Certifying the spin gap of a seven-site cluster with 14 bonds in the attractive Hubbard model

The seven sites have one orbital each, and the 14 bonds are 1–2–…–7, 1–6, 1–7, 2–5, 3–6, 3–7, 4–6, 4–7 and 5–7. The Hamiltonian is H = −t Σ hᵢⱼ + U Σ nᵢ↑nᵢ↓, where hᵢⱼ = Σσ (c†ᵢσ cⱼσ + h.c.) hops along a bond. Here t = 1 and U = −2, so energies are in units of t.

For seven electrons in this finite lattice model, E(S) is the lowest energy with total spin S. Which spin lies lowest, and by how much?

Bounds are rounded outwards (lower ones down, upper ones up, after a tiny safety margin that can shift even round values). Gaps and percentages come from the rounded numbers.

The one-electron levels are −4.14743, −0.73205, −0.18144, 0, 1, 1.32887 and 2.73205, so seven free electrons leave an open shell, with one in the orbital at 0. That level is spanned by |3⟩ − |5⟩.

S | multiplets | free electrons | E(S) ≤ (numerical eigenvector)
1/2 | 784 | −10.12 | −14.147
3/2 | 392 | −8.94 | −11.981
5/2 | 48 | −6.88 | −8.676
7/2 | 1 | 0.00 | 0.001

The trial states suggest Δ = E(3/2) − E(1/2) ≈ 2.166, but a positive lower bound on Δ needs a lower bound on E(3/2) above −14.147. We minimize ⟨H⟩ over moments for which ⟨A†B⟩ is a positive semidefinite matrix, and verify the dual solution in interval arithmetic. The sector enters as ⟨A†Z⟩ = 0 for Z = Σnᵢ − 7 and the total Sᶻ − S and S⁺, which annihilate a multiplet's top state. Moments are averaged over the four permutations of the sites that preserve H. Rung 0 draws A and B from 1, cᵢσ, nᵢ, nᵢ↑nᵢ↓, cᵢ↑cᵢ↓ and the spins Sᵢ, and each later rung adds a family, all together with adjoints, spin-rotated images and i ↔ j.

rung | added | moments | seconds | E(1/2) ≥ | E(3/2) ≥ | Δ ≥ | Δ ≤
0 | – | 165 and 165 | 0.1 | −16.122 | −12.941 | 1.206 | 4.141
1 | nᵢ↓cᵢ↑ on the 7 sites | 233 and 233 | 0.2 | −14.516 | −12.224 | 1.923 | 2.535
2 | c†ⱼ↓cᵢ↑cᵢ↓ on the 14 bonds | 633 and 633 | 0.7 | −14.406 | −12.159 | 1.988 | 2.425
3 | nᵢcⱼ↑ on the 14 bonds | 1175 and 1175 | 3.4 | −14.250 | −12.042 | 2.105 | 2.269
4 | c†c and cc on all 21 pairs (the D, Q and G conditions) | 1621 and 1621 | 8.5 | −14.175 | −11.990 | 2.157 | 2.194
5 | c†ₖ↓cᵢ↑cᵢ↓ on the 7 pairs i, k two bonds apart | 1928 and 1928 | 10 | −14.163 | −11.986 | 2.161 | 2.182

Rung 0 is the first to prove Δ > 0, and the last bracket is 0.97% as wide as the expected gap. For the other spins, rung 0 without the condition on S⁺ gives E(S) ≥ −8.880 for all S ≥ 5/2. So the ground state is a doublet, and these bounds put every other spin at least 2.161 higher. Here the sectors are small enough for verified Cholesky factorizations of H − E. With the numerical eigenvectors they give −14.1471 ≤ E(1/2) ≤ −14.1470 and −11.9814 ≤ E(3/2) ≤ −11.9813, so 2.1656 ≤ Δ ≤ 2.1658. The differences of each rung's two lower bounds, 2.292, 2.247, 2.208, 2.185 and 2.177 from rung 1 on, are only estimates. At rung 5, a rotation-invariant mixture with only ⟨S²⟩ ≥ 15/4 has 916 moments and gives E(3/2) ≥ −12.638, a loss of 0.652. Keeping Sᶻ = 3/2 but dropping the condition on S⁺ gives −11.986, with no loss at these digits.

Some uncertified moments at rung 5, beside the symmetry-averaged trial states', are:

moment | S = 1/2, optimum | S = 1/2, trial | S = 3/2, optimum | S = 3/2, trial
⟨Sᶻ₁⟩ | 0.028 | 0.013 | 0.202 | 0.203
⟨Sᶻ₂⟩ | 0.034 | 0.024 | 0.104 | 0.102
⟨Sᶻ₃⟩ | 0.198 | 0.215 | 0.286 | 0.287
⟨Sᶻ₄⟩ | 0.027 | 0.025 | 0.084 | 0.082
⟨Sᶻ₆⟩ | 0.008 | 0.004 | 0.269 | 0.270
⟨h₁₂⟩ | 0.579 | 0.512 | 1.091 | 1.093
⟨h₁₆⟩ | 0.781 | 0.803 | 0.530 | 0.529
⟨h₂₃⟩ | 0.776 | 0.799 | 0.580 | 0.579
⟨h₃₄⟩ | 0.821 | 0.825 | 0.730 | 0.731
⟨h₃₆⟩ | 0.424 | 0.418 | 0.538 | 0.538
⟨h₄₆⟩ | 0.811 | 0.817 | 0.822 | 0.825
⟨h₆₇⟩ | 1.087 | 1.100 | 0.142 | 0.142
electrons per orbital at −0.73205 | 1.962 | 1.968 | 1.920 | 1.922
electrons per orbital at −0.18144 | 1.837 | 1.925 | 1.035 | 1.035
electrons per orbital at 0.00000 | 1.083 | 1.000 | 1.000 | 1.000
electrons per orbital at 1.00000 | 0.023 | 0.018 | 0.999 | 1.000
electrons per orbital at 1.32887 | 0.059 | 0.055 | 0.037 | 0.033

For other values of U the first rungs give these lower bounds on Δ.

U | E(1/2) ≤ | E(3/2) ≤ | difference | rung 1 | rung 2 | rung 3 | rung 4 | rung 5
−8 | −29.343 | −22.816 | 6.527 | 5.782 | 5.945 | 6.260 | 6.439 | 6.457
1 | −8.413 | −7.624 | 0.789 | 0.710 | 0.728 | 0.761 | 0.786 | 0.787
2 | −6.943 | −6.463 | 0.480 | 0.200 | 0.235 | 0.334 | 0.458 | 0.465
4 | −4.799 | −4.623 | 0.176 | −0.672 | −0.595 | −0.343 | 0.038 | 0.055
8 | −2.980 | −2.642 | 0.338 | −0.890 | −0.792 | −0.393 | 0.054 | 0.065
16 | −1.675 | −1.403 | 0.272 | −0.566 | −0.514 | −0.175 | 0.113 | 0.119